Lowest level of an octomino with free and hard walls

A B · ·
C D · ·
E F G H

In the union of these 8 unit squares, a particle has the energy ∫|∇ψ|² + ∮αψ², so that ∂ψ/∂n + αψ = 0 on the boundary. Here α = ∞ (hard, ψ = 0) along the bottom of EFGH and the right of BD; and α = 0 (free, or Neumann) on every other wall. Bound the lowest eigenvalue λ, in the continuum. How does λ respond to a change of one wall?

Bounds are rounded outwards (lower ones down, upper ones up). Gaps come from the printed bounds.

Along a straight run of squares, the energy per unit probability is at least the lowest level of an interval with the same length and end coefficients.

direction | runs | length | α at the ends | level ≥
along x | AB, CD | 2 | 0, ∞ | 0.6168
along x | EFGH | 4 | 0, 0 | 0
along y | ACE, BDF | 3 | 0, ∞ | 0.2741
along y | G, H | 1 | 0, ∞ | 2.4674

No square's two runs are cheaper than E's, so slicing gives λ ≥ 0.2741.

From above, try a piecewise bilinear ψ with these corner values:

20 14  0  ·  ·
17 12  0  ·  ·
10  7  0  0  0
 0  0  0  0  0

Summed over A to H, ∫|∇ψ|² = (220 + 1024 + 316 + 604 + 456 + 196 + 0 + 0)/6 = 1408/3 and ∫ψ² = (9040 + 2032 + 4918 + 1108 + 876 + 196 + 0 + 0)/36 = 9085/18. So λ ≤ 8448/9085 ≤ 0.9299.

Hersch's method gives each shared edge its own number p, and adds p∫ψ² over that edge to the energy on one side and −p∫ψ² on the other, which changes nothing in total. Each square then separates into intervals with these Robin coefficients at their ends (α at walls), and λ is at least the lowest square's level. The table gives each interval's two coefficients and its ground state, with rounded constants and coordinates measured within the square, and adds up the exact levels, each rounded down.

square | x ends: ground state | y ends: ground state | level ≥
A | (0, 0.786): cos(0.786x) | (0.285, 0): cos(0.510(1−y)) | 0.6172 + 0.2598 = 0.8770
B | (−0.786, ∞): sin(0.784(1−x)) | (0.287, 0): cos(0.511(1−y)) | 0.6151 + 0.2615 = 0.8766
C | (0, 0.732): cos(0.764x) | (0.894, −0.285): sin(0.542y + 0.54) | 0.5837 + 0.2934 = 0.8771
D | (−0.732, ∞): sin(0.873(1−x)) | (0.579, −0.287): sin(0.339y + 0.53) | 0.7622 + 0.1145 = 0.8767
E | (0, 0.704): cos(0.752x) | (∞, −0.894): sin(0.558y) | 0.5659 + 0.3113 = 0.8772
F | (−0.704, 1.245): sinh(0.534(1−x) + 0.46) | (∞, −0.579): sin(1.08y) | −0.2851 + 1.1617 = 0.8766
G | (−1.245, 1.073): cosh(1.26(1−x) + 1.3) | (∞, 0): sin(πy/2) | −1.5907 + 2.4674 = 0.8767
H | (−1.073, 0): cosh(1.26(1−x)) | (∞, 0): sin(πy/2) | −1.5890 + 2.4674 = 0.8784

Hence λ ≥ 0.8766, set by B and F. Subdividing tightens this. Each row below uses the optimal p on its grid for the lower bound, and Rayleigh–Ritz with piecewise biquadratic functions for the upper one. Graded parts grow as 1:3:5:… from both ends.

parts per side | numbers p | functions | lower | upper | gap/upper | time
1 | 9 | 33 | 0.8770 | 0.8872 | 1.1% | 5 ms
2 equal | 50 | 131 | 0.8796 | 0.8857 | 0.69% | 9 ms
4 graded | 228 | 519 | 0.8819 | 0.8847 | 0.32% | 20 ms
8 graded | 968 | 2063 | 0.8831 | 0.8843 | 0.14% | 60 ms
16 graded | 3984 | 8223 | 0.88361 | 0.88406 | 0.051% | 0.4 s

With a single wall changed, the same two methods give these enclosures of λ, for each of the six walls.

wall | α | lower | upper
right of BD | ∞ → 0 | 0.3013 | 0.3015
bottom of EFGH | ∞ → 0 | 0.288 | 0.301
right of H | 0 → ∞ | 0.8835 | 0.8842
top of GH | 0 → ∞ | 0.8860 | 0.8862
top of AB | 0 → ∞ | 1.683 | 1.687
left of ACE | 0 → ∞ | 2.678 | 2.687